Building the Kantorovich potential of three electrons on 10 sites of a face-centred cubic lattice

A finite lattice model has three electrons, at most one per site. With coordinates in units of 1/√2, the sites are A (2,1,0), B (1,1,1), C (3,1,1), D (2,1,2), E (2,0,3), F (1,1,3), G (2,2,3), H (1,3,3), J (3,3,3), K (0,1,4). The Coulomb pair energy 60/r is rounded to w = 60, 42, 35, 30, 27, 24, 23, 20, 19 at squared distances r² = 1, 2, 3, 4, 5, 6, 7, 9, 10. The mean occupations are ρ = A 0.15, B 0.2, C 0.15, D 0.25, E 0.3, F 0.45, G 0.25, H 0.25, J 0.15, K 0.85. A plan is a mixture of configurations (lists of occupied sites) with these means, and V is the least mean repulsion of any plan. No quantum state with these occupations has less.

The pair energies are
   B  C  D  E  F  G  H  J  K
A 60 60 42 27 27 27 23 23 19
B    42 60 35 42 35 30 24 27
C       60 35 30 35 24 30 20
D          60 60 60 35 35 30
E             60 42 27 27 35
F                60 42 30 60
G                   60 60 35
H                      42 35
J                         23

Given any potential u on the sites, call a configuration's repulsion minus its sum of u its net energy. If c is the lowest of the 120 net energies, averaging gives V ≥ c + Σ u_i ρ_i. Start from the Hartree potential Σ_{j≠i} w_ij ρ_j, rounded: u = A 84, B 103, C 93, D 127, E 109, F 131, G 125, H 100, J 88, K 77. The lowest is CFH, with c = 96 − 93 − 131 − 100 = −228, so V ≥ −228 + 305.45 = 77.45.

If every lowest configuration has at most k electrons in a set S, but ρ(S) > k, raising u on S by δ gains δ(ρ(S) − k), until a fuller configuration ties. Each step scans many sets for an S with a large gain. It lists the configurations that are lowest, then one that ties with them soonest and its present net energy.
1. S = K has ρ = 0.85 but gets none from CFH. BGK has 1 there, at 97 − 103 − 125 − 77 = −208, so δ = 20. Now u = (84, 103, 93, 127, 109, 131, 125, 100, 88, 97), c = −228, V ≥ 94.45.
2. S = EFK has ρ = 1.6 but gets 1 from BGK, CFH. EGK has 2 there, at 112 − 109 − 125 − 97 = −219, so δ = 9. Now u = (84, 103, 93, 127, 118, 140, 125, 100, 88, 106), c = −237, V ≥ 99.85.
3. S = ABCDEFK has ρ = 2.35 but gets 2 from BGK, CFH, EGK. BEK has 3 there, at 97 − 103 − 118 − 106 = −230, so δ = 7. Now u = (91, 110, 100, 134, 125, 147, 125, 100, 88, 113), c = −251, V ≥ 102.3.
4. S = ADHJK has ρ = 1.65 but gets 1 from BEK, BGK, CFH, EGK. ADK has 3 there, at 91 − 91 − 134 − 113 = −247, so δ = 4/2 = 2. Now u = (93, 110, 100, 136, 125, 147, 125, 102, 90, 115), c = −253, V ≥ 103.6.
5. S = FK has ρ = 1.3 but gets 1 from ADK, BEK, BGK, CFH, DHK, DJK, EGK. CFK has 2 there, at 110 − 100 − 147 − 115 = −252, so δ = 1. Now u = (93, 110, 100, 136, 125, 148, 125, 102, 90, 116), c = −254, V ≥ 103.9.
6. S = AEFHJK has ρ = 2.15 but gets at most 2 from ADK, BEK, BGK, CFH, CFK, DHK, DJK, EGK. AEK has 3 there, at 81 − 93 − 125 − 116 = −253, so δ = 1. Now u = (94, 110, 100, 136, 126, 149, 125, 103, 91, 117), c = −256, V ≥ 104.05.
7. S = ABFGHJK has ρ = 2.3 but gets 2 from ADK, AEK, BEK, CFH, CFK, DHK, DJK, EGK. AGK has 3 there, at 81 − 94 − 125 − 117 = −255, so δ = 1. Now u = (95, 111, 100, 136, 126, 150, 126, 104, 92, 118), c = −258, V ≥ 104.35.
8. S = ABFHJK has ρ = 2.05 but gets at most 2 from ADK, AEK, AGK, BEK, BGK, CFH, CFK, DHK, DJK, EGK. AFH has 3 there, at 92 − 95 − 150 − 104 = −257, so δ = 1. Now u = (96, 112, 100, 136, 126, 151, 126, 105, 93, 119), c = −260, V ≥ 104.4.
9. S = DEFG has ρ = 1.25 but gets 1 from ADK, AEK, AFH, AFJ, AFK, AGK, BEK, BFJ, BGK, CFH, CFK, DHK, DJK. AEF has 2 there, at 114 − 96 − 126 − 151 = −259, so δ = 1. Now u = (96, 112, 100, 137, 127, 152, 127, 105, 93, 119), c = −261, V ≥ 104.65.

The lowest configurations can now be mixed into ρ, and such a plan attains the bound:
probability | configuration | repulsion | sum of u
0.25 | DHK | 35 + 30 + 35 = 100 | 361
0.25 | EGK | 42 + 35 + 35 = 112 | 373
0.15 | AFK | 27 + 19 + 60 = 106 | 367
0.15 | BFJ | 42 + 24 + 30 = 96 | 357
0.15 | CFK | 30 + 20 + 60 = 110 | 371
0.05 | BEK | 35 + 27 + 35 = 97 | 358
Hence V = 0.25·100 + 0.25·112 + 0.15·106 + 0.15·96 + 0.15·110 + 0.05·97 = 104.65, which is 48.04 below the mean field, Σ_{i<j} w_ij ρ_i ρ_j ≈ 152.69. Relative to that 48.04, the gap was 57% initially, 10% after step 2, 1.6% after step 5, 0.62% after step 7 and 0.52% after step 8.